From DQG towards DQG+T1+T2, one inequality at a time: doublet VC, (7e, 8o)

The bond length is set to 1.58 Å. H is the Coulomb Hamiltonian of 7 electrons in the 8 natural orbitals of a ²A₂ CASSCF/cc-pVDZ solution, with 11 inner orbitals (7 a₁, 2 b₁, 2 b₂) kept full. This finite model is defined by its integrals in double precision, and its lower bounds say nothing about the continuum.

Orbitals (C2v labels; main atomic weights; outer means beyond the valence shells):
1 (a₁): σ; V 3d 55%, C 2p 38%
2 (b₁), 3 (b₂): π; C 2p 50%, V 3d 48%
4 (a₂): V 3dδ
5 (b₁), 6 (b₂): π*; V 3d 50%, C 2p 48%
7 (a₁): σ*; C 2p 58%, V 3d 36%
8 (a₁): outer σ

The determinant Φ with occupations |22210000⟩ and unpaired spins up lies at −980.4604 hartree. E is H's lowest doublet eigenvalue, in millihartree (mEh) from there, and −E will be called the correlation energy. Starting from the DQG lower bound, how much does each short violated inequality of type T1 or T2 buy?

Energy bounds are rounded outwards (lower ones down, upper ones up). The gaps and percentages that follow come from the printed numbers.

⟨H⟩ is linear in the one- and two-electron density matrices (the moments), so its minimum under conditions that every state obeys is a lower bound, here certified in interval arithmetic. The minimizing moments are called the optimum. With annihilators a, occupations n = a†a and their total N, ⟨B†B⟩ ≥ 0 for any linear combination B of monomials aa (D), a†a† (Q) or a†a (G). For aaa (T1) or a†aa (T2), the three-electron terms cancel in ⟨B†B + BB†⟩ ≥ 0. With S_z = S = 1/2, the sum rules are ⟨X(N↑ − 4)⟩ = ⟨X(N↓ − 3)⟩ = ⟨XS₊⟩ = 0 for X = 1 or a†a.

Full CI (582 ²A₂ functions) gives a state Ψ with the leading weights |22210000⟩ 0.842, |11211010⟩ 0.021, |12110110⟩ 0.021, |21111100⟩ 0.021, |20212000⟩ 0.019, |22010200⟩ 0.019 and occupations 1.895, 1.889, 1.889, 1.000, 0.111, 0.111, 0.099, 0.006. Ψ proves E ≤ −202.218 and is numerically exact, so a lower bound's gap to that is its own slack. DQG gives E ≥ −216.07, a gap of 6.9% of the correlation energy, and DQG+T1+T2 gives E ≥ −203.861 (0.81%, in 13 s). Each step below finds a few monomials that expose a violation in the last optimum, imposes the condition on all their combinations (a small block of its matrix), and minimizes again. Progress is given as a share of the way from DQG to DQG+T1+T2. Moments are uncertified, and those of the DQG optimum include the occupations 1.883, 1.867, 1.867, 1.001, 0.129, 0.129, 0.112, 0.014.

Step 1. The optimum violates T1 on orbitals 2, 3 [π], 4 [V 3dδ] and 5, 6 [π*]. Take B₁ = a₄↑a₃↑a₂↑ and B₂ = a₆↑a₅↑a₄↑ (braces are anticommutators).
rounded mean of | Ψ | DQG
{B₁†, B₁} = n₂↑n₃↑n₄↑ + (1−n₂↑)(1−n₃↑)(1−n₄↑) = 1 − n₂↑ − n₃↑ − n₄↑ + n₂↑n₃↑ + n₂↑n₄↑ + n₃↑n₄↑ | 0.887 | 0.870
{B₂†, B₂} = n₄↑n₅↑n₆↑ + (1−n₄↑)(1−n₅↑)(1−n₆↑) | 0.011 | −0.001
{B₁†, B₂} = [n₄↑ + (1−n₄↑)]a†₂↑a†₃↑a₆↑a₅↑ = a†₂↑a†₃↑a₆↑a₅↑ | 0.059 | 0.061
The last column's −0.001 for B₂ is already impossible, and the cross term makes it worse. For B = B₁ − 9B₂, ⟨B†B + BB†⟩ = 0.870 − 81×0.001 − 18×0.061 = −0.309, against 0.716 in Ψ. Then E ≥ −216.02, up by 0.05, and 0.4% of the way.

Step 2. The optimum violates T2 on orbitals 1 [σ], 4 [V 3dδ] and 7 [σ*]. Take B₁ = a†₄↓a₇↓a₇↑ and B₂ = a†₄↑a₇↑a₁↑.
rounded mean of | Ψ | after step 1
{B₁†, B₁} = (1−n₄↓)n₇↑n₇↓ + n₄↓(1−n₇↑)(1−n₇↓) = n₄↓ − n₄↓n₇↑ − n₄↓n₇↓ + n₇↑n₇↓ | 0.032 | 0.030
{B₂†, B₂} = n₁↑(1−n₄↑)n₇↑ + (1−n₁↑)n₄↑(1−n₇↑) | 0.009 | 0.002
{B₁†, B₂} = −[n₇↑ + (1−n₇↑)]a†₄↑a†₇↓a₄↓a₁↑ = −a†₄↑a†₇↓a₄↓a₁↑ | 0.012 | 0.016
In the last column the cross term's size exceeds the Cauchy–Schwarz limit √(0.030×0.002) = 0.008. For B = B₁ − 2B₂, ⟨B†B + BB†⟩ = 0.030 + 4×0.002 − 4×0.016 = −0.026, against 0.020 in Ψ. Then E ≥ −215.96, up by 0.06, and 0.9% of the way.

Step 3. The optimum violates T1 on orbitals 1 [σ], 7 [σ*] and 8 [outer σ]. Take B₁ = a₈↓a₈↑a₇↑ and B₂ = a₇↑a₁↓a₁↑.
rounded mean of | Ψ | after step 2
{B₁†, B₁} = n₇↑n₈↑n₈↓ + (1−n₇↑)(1−n₈↑)(1−n₈↓) = 1 − n₇↑ − n₈↑ − n₈↓ + n₇↑n₈↑ + n₇↑n₈↓ + n₈↑n₈↓ | 0.946 | 0.940
{B₂†, B₂} = n₁↑n₁↓n₇↑ + (1−n₁↑)(1−n₁↓)(1−n₇↑) | 0.005 | 0.000
{B₁†, B₂} = [n₇↑ + (1−n₇↑)]a†₈↑a†₈↓a₁↓a₁↑ = a†₈↑a†₈↓a₁↓a₁↑ | −0.045 | −0.067
In the last column B₂ has a mean square of about zero, which by Cauchy–Schwarz leaves no room for such a cross term. For B = B₁ + 9B₂, ⟨B†B + BB†⟩ = 0.940 + 81×0.000 − 18×0.067 = −0.266, against 0.541 in Ψ. Then E ≥ −215.92, up by 0.04, and 1.2% of the way.

Step 4. The optimum violates T2 on orbitals 2, 3 [π] and 4 [V 3dδ]. For B = a†₄↑a₃↓a₂↓, {B†, B} = n₂↓n₃↓(1−n₄↑) + (1−n₂↓)(1−n₃↓)n₄↑ = n₄↑ + n₂↓n₃↓ − n₂↓n₄↑ − n₃↓n₄↑ has the mean 0.011 in Ψ, but −0.004 in that optimum. Then E ≥ −215.91, up by 0.01, and 1.3% of the way.

Step 5. The optimum violates T1 on orbitals 1 [σ], 2 [π], 5 [π*] and 7 [σ*]. Take B₁ = a₇↑a₂↑a₁↓ and B₂ = a₅↑a₂↓a₂↑.
rounded mean of | Ψ | after step 4
{B₁†, B₁} = n₁↓n₂↑n₇↑ + (1−n₁↓)(1−n₂↑)(1−n₇↑) = 1 − n₁↓ − n₂↑ − n₇↑ + n₁↓n₂↑ + n₁↓n₇↑ + n₂↑n₇↑ | 0.029 | 0.029
{B₂†, B₂} = n₂↑n₂↓n₅↑ + (1−n₂↑)(1−n₂↓)(1−n₅↑) | 0.002 | −0.001
{B₁†, B₂} = −[n₂↑ + (1−n₂↑)]a†₁↓a†₇↑a₅↑a₂↓ = −a†₁↓a†₇↑a₅↑a₂↓ | 0.004 | 0.011
The last column's −0.001 for B₂ is already impossible, and the cross term makes it worse. For B = B₁ − 2B₂, ⟨B†B + BB†⟩ = 0.029 − 4×0.001 − 4×0.011 = −0.019, against 0.021 in Ψ. Then E ≥ −215.86, up by 0.05, and 1.7% of the way.

Step 6. The optimum violates T1 on orbitals 1 [σ], 3 [π], 6 [π*] and 7 [σ*]. Take B₁ = a₇↑a₃↑a₁↓ and B₂ = a₆↑a₃↓a₃↑.
rounded mean of | Ψ | after step 5
{B₁†, B₁} = n₁↓n₃↑n₇↑ + (1−n₁↓)(1−n₃↑)(1−n₇↑) = 1 − n₁↓ − n₃↑ − n₇↑ + n₁↓n₃↑ + n₁↓n₇↑ + n₃↑n₇↑ | 0.029 | 0.027
{B₂†, B₂} = n₃↑n₃↓n₆↑ + (1−n₃↑)(1−n₃↓)(1−n₆↑) | 0.002 | −0.002
{B₁†, B₂} = −[n₃↑ + (1−n₃↑)]a†₁↓a†₇↑a₆↑a₃↓ = −a†₁↓a†₇↑a₆↑a₃↓ | −0.004 | −0.012
The last column's −0.002 for B₂ is already impossible, and the cross term makes it worse. For B = B₁ + 2B₂, ⟨B†B + BB†⟩ = 0.027 − 4×0.002 − 4×0.012 = −0.029, against 0.021 in Ψ. Then E ≥ −215.77, up by 0.09, and 2.5% of the way.

Step 7. The optimum violates T2 on orbitals 2, 3 [π], 4 [V 3dδ] and 5, 6 [π*]. Take B₁ = a†₅↓a₄↑a₃↑ and B₂ = a†₂↓a₆↑a₄↑.
rounded mean of | Ψ | after step 6
{B₁†, B₁} = n₃↑n₄↑(1−n₅↓) + (1−n₃↑)(1−n₄↑)n₅↓ = n₅↓ + n₃↑n₄↑ − n₃↑n₅↓ − n₄↑n₅↓ | 0.894 | 0.883
{B₂†, B₂} = (1−n₂↓)n₄↑n₆↑ + n₂↓(1−n₄↑)(1−n₆↑) | 0.017 | 0.008
{B₁†, B₂} = [n₄↑ + (1−n₄↑)]a†₂↓a†₃↑a₆↑a₅↓ = a†₂↓a†₃↑a₆↑a₅↓ | 0.092 | 0.100
In the last column the cross term's size exceeds the Cauchy–Schwarz limit √(0.883×0.008) = 0.084. For B = B₁ − 7B₂, ⟨B†B + BB†⟩ = 0.883 + 49×0.008 − 14×0.100 = −0.125, against 0.439 in Ψ. Then E ≥ −215.77, with no visible gain.

Step 8. The optimum violates T2 on orbitals 2, 3 [π], 4 [V 3dδ] and 5, 6 [π*]. Take B₁ = a†₆↓a₄↑a₂↑ and B₂ = a†₃↓a₅↑a₄↑.
rounded mean of | Ψ | after step 7
{B₁†, B₁} = n₂↑n₄↑(1−n₆↓) + (1−n₂↑)(1−n₄↑)n₆↓ = n₆↓ + n₂↑n₄↑ − n₂↑n₆↓ − n₄↑n₆↓ | 0.894 | 0.884
{B₂†, B₂} = (1−n₃↓)n₄↑n₅↑ + n₃↓(1−n₄↑)(1−n₅↑) | 0.017 | 0.007
{B₁†, B₂} = [n₄↑ + (1−n₄↑)]a†₂↑a†₃↓a₆↓a₅↑ = a†₂↑a†₃↓a₆↓a₅↑ | 0.092 | 0.101
In the last column the cross term's size exceeds the Cauchy–Schwarz limit √(0.884×0.007) = 0.079. For B = B₁ − 7B₂, ⟨B†B + BB†⟩ = 0.884 + 49×0.007 − 14×0.101 = −0.187, against 0.439 in Ψ. Then E ≥ −215.75, up by 0.02, and 2.6% of the way.

Some later steps, taken in the same way:
step | type | the block's lowest eigenvalue | E ≥ | of the way | gap over −E
10 | T2 | −0.0031 | −215.73 | 2.8% | 6.7%
15 | T1 | −0.0030 | −215.66 | 3.4% | 6.6%
20 | T2 | −0.0048 | −215.57 | 4.1% | 6.6%
30 | T2 | −0.0016 | −215.43 | 5.2% | 6.5%
40 | T1 | −0.0014 | −215.35 | 5.9% | 6.5%

At step 10, withdrawing the block of step 1, 2, 3, 4, 5, 6, 7 or 8 would cost 0.03, 0.06, 0.04, under 0.01, 0.10, 0.09, 0.01 or 0.02 mEh. After step 40, the whole matrices still have an eigenvalue of −0.0094 in T1 and −0.015 in T2.